Squares of spin sums for a Heisenberg magnet on a graph of six sites and ten bonds

Site i has spin sᵢ and spin vector Sᵢ (ħ = 1). Enclose the lowest eigenvalue E₀ of
  (a) H = 2S₁·S₂ + S₁·S₃ + S₁·S₄ + S₂·S₃ + S₂·S₄ + S₃·S₅ + S₃·S₆ + S₄·S₅ + S₄·S₆ + 2S₅·S₆, with all spins 3/2
  (b) H = S₁·S₂ + S₁·S₃ + S₁·S₄ + S₂·S₃ + S₂·S₄ + S₃·S₅ + S₃·S₆ + S₄·S₅ + S₄·S₆ + S₅·S₆, with all spins 2
  (c) H = S₁·S₂ + 2S₁·S₃ + 2S₁·S₄ + 2S₂·S₃ + 2S₂·S₄ + 2S₃·S₅ + 2S₃·S₆ + 2S₄·S₅ + 2S₄·S₆ + S₅·S₆, with all spins 3/2

(a) Each Sᵢ² is a number, so any diagonal may be added to the matrix of couplings. The diagonal (2, 2, 2, 2, 2, 2) makes it positive semidefinite:
  2H + 2S₁² + 2S₂² + 2S₃² + 2S₄² + 2S₅² + 2S₆² = (1/2)(2S₁ + 2S₂ + S₃ + S₄)² + (1/2)(S₃ + S₄ + 2S₅ + 2S₆)² + (S₃ − S₄)².
So E₀ ≥ −[2·(15/4) + 2·(15/4) + 2·(15/4) + 2·(15/4) + 2·(15/4) + 2·(15/4)]/2 = −45/2 = −22.5. Not every square can vanish:
  (S₃ − S₄)² ≥ 3. With A = S₃ and B = S₄ it equals −(A + B)² + 2A² + 2B², which is least when A + B, A and B have the spins 3, 3/2 and 3/2.
This adds [3]/2, and E₀ ≥ −21.

For an upper bound, take coherent spins in a plane, with sites 1 to 6 at 0°, 240°, 120°, 120°, 0°, 240°. Each bond gives its coupling times sᵢsⱼ times a cosine. Leaving out any zeros, ⟨H⟩ = (9/2)·(−1/2) + (9/4)·(−1/2) + (9/4)·(−1/2) + (9/4)·(−1/2) + (9/4)·(−1/2) + (9/4)·(−1/2) + (9/4)·(−1/2) + (9/4)·(−1/2) + (9/4)·(−1/2) + (9/2)·(−1/2) = −27/2 = −13.5. For classical vectors of lengths sᵢ the same identity gives H ≥ −27/2, so this is a classical ground state.

To do better, take the state with
  the singlets S₁·S₂ = S₅·S₆ = −15/4
  S₃ᶻ = S₄ᶻ = 3/2
A bond between separate factors of the state gives ⟨Sᵢᶻ⟩⟨Sⱼᶻ⟩. This gives ⟨H⟩ = 2·(−15/4) + 2·(−15/4) = −15.

Hence −21 ≤ E₀ ≤ −15, a gap of 40% of the trial energy's depth below the spectrum's mean (at 0). Numerically (uncertified) E₀ ≈ −19.0000, so the upper bound has 67% of the slack.

(b) The diagonal (1, 1, 4, 4, 1, 1) makes the couplings positive semidefinite:
  2H + S₁² + S₂² + 4S₃² + 4S₄² + S₅² + S₆² = (S₁ + S₂ + S₃ + S₄)² + (S₃ + S₄ + S₅ + S₆)² + 2(S₃ − S₄)².
So E₀ ≥ −[6 + 6 + 4·6 + 4·6 + 6 + 6]/2 = −36. Also
  (S₃ − S₄)² ≥ 4. With A = S₃ and B = S₄ it equals −(A + B)² + 2A² + 2B², which is least when the spins are 4, 2 and 2.
This adds [2·4]/2, and E₀ ≥ −32.

For an upper bound, take coherent spins in a plane, with sites 1 to 6 at 0°, 0°, 180°, 180°, 0°, 0°. Then ⟨H⟩ = 4 + 4·(−1) + 4·(−1) + 4·(−1) + 4·(−1) + 4·(−1) + 4·(−1) + 4·(−1) + 4·(−1) + 4 = −24. For classical vectors the same identity gives H ≥ −24, so this is a classical ground state.

To do better, take the state with
  S₃ + S₄ (spin 4) and S₁ + S₂ + S₅ + S₆ (spin 8) coupled to spin 4 up, with scalar product −36 and ⟨S₁ᶻ⟩ = ⟨S₂ᶻ⟩ = ⟨S₅ᶻ⟩ = ⟨S₆ᶻ⟩ = 9/5, ⟨S₃ᶻ⟩ = ⟨S₄ᶻ⟩ = −8/5
In a group of sites at its largest spin p, Sᵢ acts as sᵢ/p times the group's spin, and an inner bond gives sᵢsⱼ. The moments follow from a rule: if spins p and q are coupled to total spin S with Sᶻ = S, the first has the mean z component [S(S+1) + p(p+1) − q(q+1)]/(2S + 2). This gives ⟨H⟩ = 4 − 9/2 − 9/2 − 9/2 − 9/2 − 9/2 − 9/2 − 9/2 − 9/2 + 4 = −28.

Hence −32 ≤ E₀ ≤ −28, a gap of 14% of the trial energy's depth below the spectrum's mean (at 0). Numerically E₀ ≈ −28.0000, so the lower bound has all of the slack.

(c) The diagonal (3, 3, 8, 8, 3, 3) makes the couplings positive semidefinite:
  2H + 3S₁² + 3S₂² + 8S₃² + 8S₄² + 3S₅² + 3S₆² = (1/3)(3S₁ + S₂ + 2S₃ + 2S₄)² + (2/3)(2S₂ + S₃ + S₄)² + (2/3)(3S₃ − S₄ + S₅ + S₆)² + (4/3)(2S₄ + S₅ + S₆)² + (S₅ − S₆)².
So E₀ ≥ −[3·(15/4) + 3·(15/4) + 8·(15/4) + 8·(15/4) + 3·(15/4) + 3·(15/4)]/2 = −105/2 = −52.5. Also
  (2S₂ + S₃ + S₄)² ≥ 3. With A = S₂ and B = S₃ + S₄ it equals 2(A + B)² + 2A² − B², which is least when the spins are 1/2, 3/2 and 2.
  (2S₄ + S₅ + S₆)² ≥ 3. With A = S₄ and B = S₅ + S₆ it equals 2(A + B)² + 2A² − B², which is least when the spins are 1/2, 3/2 and 2.
  (S₅ − S₆)² ≥ 3. With A = S₅ and B = S₆ it equals −(A + B)² + 2A² + 2B², which is least when the spins are 3, 3/2 and 3/2.
This adds [(2/3)·3 + (4/3)·3 + 3]/2, and E₀ ≥ −48.

For an upper bound, take coherent spins in a plane, with sites 1 to 6 at 0°, 0°, 180°, 180°, 0°, 0°. Then ⟨H⟩ = 9/4 + (9/2)·(−1) + (9/2)·(−1) + (9/2)·(−1) + (9/2)·(−1) + (9/2)·(−1) + (9/2)·(−1) + (9/2)·(−1) + (9/2)·(−1) + 9/4 = −63/2 = −31.5. For classical vectors the same identity gives H ≥ −63/2, so this is a classical ground state.

To do better, take the state with
  S₁ + S₂ + S₅ + S₆ (spin 6) and S₃ + S₄ (spin 3) coupled to spin 3 up, with scalar product −21 and ⟨S₁ᶻ⟩ = ⟨S₂ᶻ⟩ = ⟨S₅ᶻ⟩ = ⟨S₆ᶻ⟩ = 21/16, ⟨S₃ᶻ⟩ = ⟨S₄ᶻ⟩ = −9/8
This gives ⟨H⟩ = 9/4 + 2·(−21/8) + 2·(−21/8) + 2·(−21/8) + 2·(−21/8) + 2·(−21/8) + 2·(−21/8) + 2·(−21/8) + 2·(−21/8) + 9/4 = −75/2 = −37.5.

Hence −48 ≤ E₀ ≤ −37.5, a gap of 28% of the trial energy's depth below the spectrum's mean (at 0). Numerically E₀ ≈ −37.5000, so the lower bound has all of the slack.